Six spin-½ electrons on Haldane's sphere at 2l = 11 with V₀, V₁, V₂ and V₃ repulsion, total spin 0

N = 6 spin-½ electrons share the 12 orbitals of one Landau level on a sphere, a finite shell with l = 11/2. That is one flux quantum below the value 2l = (5/2) N − 3 of Halperin's singlet ν = 2/5 state. With n_m the number of pairs of angular momentum 2l − m (spin triplets for odd m, singlets otherwise), and Haldane's pseudopotentials V_m as coefficients,
H = n₀ + 0.6 n₁ + 0.4 n₂ + 0.2 n₃.
Bound the lowest energy E with total spin S = 0.

Bounds are rounded outwards (lower ones down, upper ones up), and the certificate's constant down. Gaps come from the printed numbers.

The 12 numbers n_m ≥ 0 sum to 15, of which S(S + 1)/2 + 3N(N − 2)/8 = 9 are triplets. Spread evenly over the pair states they give 4.536, the mean energy of all 15,730 states with S = S_z = 0. The best S = 0 vector in 2,456 occupation states (90 ms) gives E ≤ 2.313. Gaps to the upper bound are given as shares of the 2.223 gained below that mean.

Minimizing ⟨H⟩ over mean n_m, under conditions that every state obeys, bounds E from below. The rank-k density multipole has the square G_k = 6 + 2 Σ R_k(m) n_m ≥ 0, where the 6j symbol in R_k(m) = 12(−1)^m{11/2 11/2 11−m; 11/2 11/2 k} makes it a polynomial in x = (11 − m)(12 − m)/71.5 − 1: R₁ = x, R₂ = (429 x² + 6 x − 143)/280. The spin density gives G′_k = 18 + 2 (Σ_triplet − 3 Σ_singlet) R_k n_m ≥ 0.
With G₁ alone, the minimum 0.960 has n₃ = 4.8, n₄ = 6 and n₅ = 4.2, where R₁ ≈ 0.007, −0.217, −0.413 and G₁ = 0.
With G₁ and G₂ alone, the minimum 1.687 has n₁ ≈ 2.81, n₄ = 6, n₅ ≈ 5.06 and n₁₁ ≈ 1.12, where R₂ ≈ −0.055, −0.443, −0.259, 1.000 and G₁ = G₂ = 0.
With G₁, …, G₅ alone, the minimum 1.774 has n₁ ≈ 2.96, n₄ = 6, n₅ ≈ 3.53, n₇ ≈ 2.40 and n₉ ≈ 0.120, where R₅ ≈ −0.333, −0.293, −0.340, 0.390, 0.007 and G₁ = G₂ = G₅ = 0.
Each row gives the bound, and the multipole that its minimum violates most (relative to its constant term), both from unrounded n_m.
conditions | E ≥ | gap | worst multipole | time
G_k, k ≤ 1 | 0.960 | 61% | G₂ = −6.4 | <1 ms
G_k, k ≤ 2 | 1.687 | 28% | G₅ = −5.1 | <1 ms
G_k, k ≤ 3 | 1.687 | 28% | G₅ = −5.1 | <1 ms
G_k, k ≤ 4 | 1.687 | 28% | G₅ = −5.1 | <1 ms
G_k, k ≤ 5 | 1.774 | 24% | all ≥ 0 | <1 ms
all G_k, G′_k | 1.774 | 24% | all ≥ 0 | 4 ms

A rounded certificate for the full linear program subtracts
0.287 G₁ + 0.134 G₂ + 0.024 G₅ + 0.065 (triplets − 9)
from H, leaving the constant −2.08500 and pair energies ≥ 0.25661. So E ≥ 15·0.25661 − 2.08500 ≥ 1.764. The best trial state's excess of 0.549 over that sits, by unrounded values, in G₂ (34%), G₅ (18%), n₂ (16%), n₆ (16%), n₈ (5%) and n₁₀ (3%), with the other 8% in smaller terms. The unrounded certificate, which isn't printed, proves the stronger 1.774.

For cubic O, O†O + OO† has no three-body part, so it constrains the n_m too. Its positivity for O = a†a†a† (T1: 28 blocks up to 4×4, 30 ms) leaves the bound as it is. Adding O = a†a†a (T2: 33 blocks up to 12×12, 90 ms) gives 2.088 (gap 10%). In all, 2.088 ≤ E ≤ 2.313, with the lower bound from the run with T2, whose own certificate isn't printed.

The mean n_m for m ≤ 9 at each optimum, and the structure factor from all the unrounded n_m (uncertified):
m | x | spread evenly | linear program | + T1, T2 | best trial
0 | 0.85 | 1.77 | 0 | 0.00 | 0.08
1 | 0.54 | 2.86 | 2.96 | 2.65 | 2.09
2 | 0.26 | 1.46 | 0 | 0.15 | 1.05
3 | 0.01 | 2.32 | 0 | 2.18 | 2.76
4 | −0.22 | 1.15 | 6.00 | 4.11 | 3.08
5 | −0.41 | 1.77 | 3.53 | 2.28 | 1.95
6 | −0.58 | 0.85 | 0 | 1.03 | 1.14
7 | −0.72 | 1.23 | 2.40 | 1.49 | 1.36
8 | −0.83 | 0.54 | 0 | 0.57 | 0.43
9 | −0.92 | 0.68 | 0.12 | 0.33 | 0.70
G_k/6 for k = 1, …, 11, linear program: 0, 0, 1.80, 0.64, 0, 0.55, 1.49, 1.75, 0.96, 0.54, 0.81.
+ T1, T2: 0.00, 0.14, 1.38, 0.88, 0.42, 0.52, 1.01, 1.26, 1.02, 0.89, 0.95.
Best trial: 0.01, 0.23, 1.10, 1.08, 0.69, 0.72, 0.92, 1.07, 1.04, 0.91, 0.86.

The same conditions, spin by spin:
S | E ≥ | E ≤
0 | 2.088 | 2.313
1 | 2.105 | 2.333
2 | 2.165 | 2.451
3 | 2.358 | 2.529
The ground state must have S = 0, 1 or 2. A Zeeman term −B S_z forces S = 3 when B > 0.364, and can't when 0 ≤ B < 0.015.